Anisotropic two-photon Rabi model: which of two sectors lies lower

A doublet (σz = ±1, σ₊ = σ₋† = |↑⟩⟨↓|) couples to an untruncated oscillator a. In units of a's quantum,
H = a†a + 2.5σz + 0.2(a²σ₊ + a†²σ₋) + 0.25(a†²σ₊ + a²σ₋).
E₁ is the lowest energy among the states that H connects to |0,↓⟩ (no quanta), and E₂ the same for |1,↓⟩. Enclose E₂ − E₁.

Bounds are rounded outwards (lower ones down, upper ones up), and pivots are rounded down. Gaps come from the printed numbers.

First sector. a²σ₊ annihilates |0,↓⟩, and a†²σ₊ and a†²σ₋ alternately generate |0,↓⟩, |2,↑⟩, |4,↓⟩, |6,↑⟩, |8,↓⟩, …. In this chain d(n) = ⟨n|H|n⟩ and β(n) = ⟨n−1|H|n⟩², counting sites from 0.
|4j,↓⟩: d(2j) = 4j − 2.5, β(2j) = 0.04(4j)(4j−1).
|4j+2,↑⟩: d(2j+1) = (4j+2) + 2.5 = 4j + 4.5, β(2j+1) = 0.0625(4j+2)(4j+1).
Thus d = −2.5, 4.5, 1.5, 8.5, 5.5, 12.5, 9.5, 16.5, … and β = 0, 0.125, 0.48, 1.875, 2.24, 5.625, 5.28, 11.375, ….

Second sector. a²σ₊ annihilates |1,↓⟩, and a†²σ₊ and a†²σ₋ alternately generate |1,↓⟩, |3,↑⟩, |5,↓⟩, |7,↑⟩, |9,↓⟩, ….
|4j+1,↓⟩: d(2j) = (4j+1) − 2.5 = 4j − 1.5, β(2j) = 0.04(4j+1)(4j).
|4j+3,↑⟩: d(2j+1) = (4j+3) + 2.5 = 4j + 5.5, β(2j+1) = 0.0625(4j+3)(4j+2).
Thus d = −1.5, 5.5, 2.5, 9.5, 6.5, 13.5, 10.5, 17.5, … and β = 0, 0.375, 0.8, 2.625, 2.88, 6.875, 6.24, 13.125, ….

In the first sector, ψ = (20, −1) has Σψ² = 401 and Σdψ² = −1000 + 4.5 = −995.5, and the links subtract 2(20√0.125) ≥ 14.14, so ⟨H⟩ ≤ (−995.5 − 14.14)/401 ≤ −2.517. For any weight q > 0, a link can lower the energy by at most qψ(n)² + (β/q)ψ(n−1)², by a completed square. So H ≥ diag R, with R(n) = d(n) − q(n) − β(n+1)/q(n+1) and q(0) = 0. In the second sector, q(2j) = 0.625(4j+1) and q(2j+1) = 0.625(4j+3) give, for n ≥ 1,
R(2j) = 4j − 1.5 − 0.625(4j+1) − 0.1(4j+2) = 1.1j − 2.325,
R(2j+1) = 4j + 5.5 − 0.625(4j+3) − 0.064(4j+4) = 1.244j + 3.369.
Beyond site 3, R(n) ≥ R(4) = −0.125 ≥ x = −1.556, so there the pivots of H − x, eliminated inwards by p(n) = d(n) − x − β(n+1)/p(n+1), are at least q(n). From q(4) = 5.625, rounding down:
p(3): 11.056 − 2.88/5.625 → 10.544
p(2): 4.056 − 2.625/10.544 → 3.807
p(1): 7.056 − 0.8/3.807 → 6.845
p(0): 0.056 − 0.375/6.845 → 0.001
All are positive, so E₂ ≥ −1.556 > −2.517 ≥ E₁.

Conversely, for E₂, ψ = (50, −4, 1) has Σψ² = 2517 and Σdψ² = −3750 + 88 + 2.5 = −3659.5, and the links subtract 2(200√0.375 + 4√0.8) ≥ 252.1, so ⟨H⟩ ≤ (−3659.5 − 252.1)/2517 ≤ −1.554. For E₁, q(2j) = 0.625(4j) and q(2j+1) = 0.625(4j+2) give
R(2j) = 4j − 2.5 − 0.625(4j) − 0.1(4j+1) = 1.1j − 2.6,
R(2j+1) = 4j + 4.5 − 0.625(4j+2) − 0.064(4j+3) = 1.244j + 3.058.
Beyond site 3, R(n) ≥ R(4) = −0.4 ≥ x = −2.52, and from q(4) = 5:
p(3): 11.02 − 2.24/5 → 10.572
p(2): 4.02 − 1.875/10.572 → 3.842
p(1): 7.02 − 0.48/3.842 → 6.895
p(0): 0.02 − 0.125/6.895 → 0.001
Hence 0.961 ≤ E₂ − E₁ ≤ −1.554 + 2.52 = 0.966.

With more digits, and the two gaps' sum relative to the splitting of about 0.963:
last site kept | E₁ | E₂ | both gaps/splitting | decided | time
1 | [−2.51832, −2.51781] | [−1.5552, −1.5531] | 0.0027 | yes | 5 ms
2 | [−2.518165, −2.518119] | [−1.55496, −1.55468] | 3.4e-4 | yes | 5 ms
3 | [−2.51813393, −2.51813330] | [−1.5547879, −1.5547828] | 6.0e-6 | yes | 5 ms
So 0.9633454 ≤ E₂ − E₁ ≤ 0.9633512 from the last row, against 1 without the coupling. The last row's upper states have ⟨a†a⟩ ≈ 0.00559 and ⟨σz⟩ ≈ −0.995, against ⟨a†a⟩ ≈ 1.02 and ⟨σz⟩ ≈ −0.984 (uncertified).

With the couplings scaled by λ:
λ | E₂ − E₁
0.25 | [0.997, 0.998]
0.5 | [0.991, 0.992]
0.75 | [0.979, 0.980]
1 | [0.963, 0.964]
1.25 | [0.941, 0.942]
1.5 | [0.914, 0.915]
2 | [0.835, 0.836]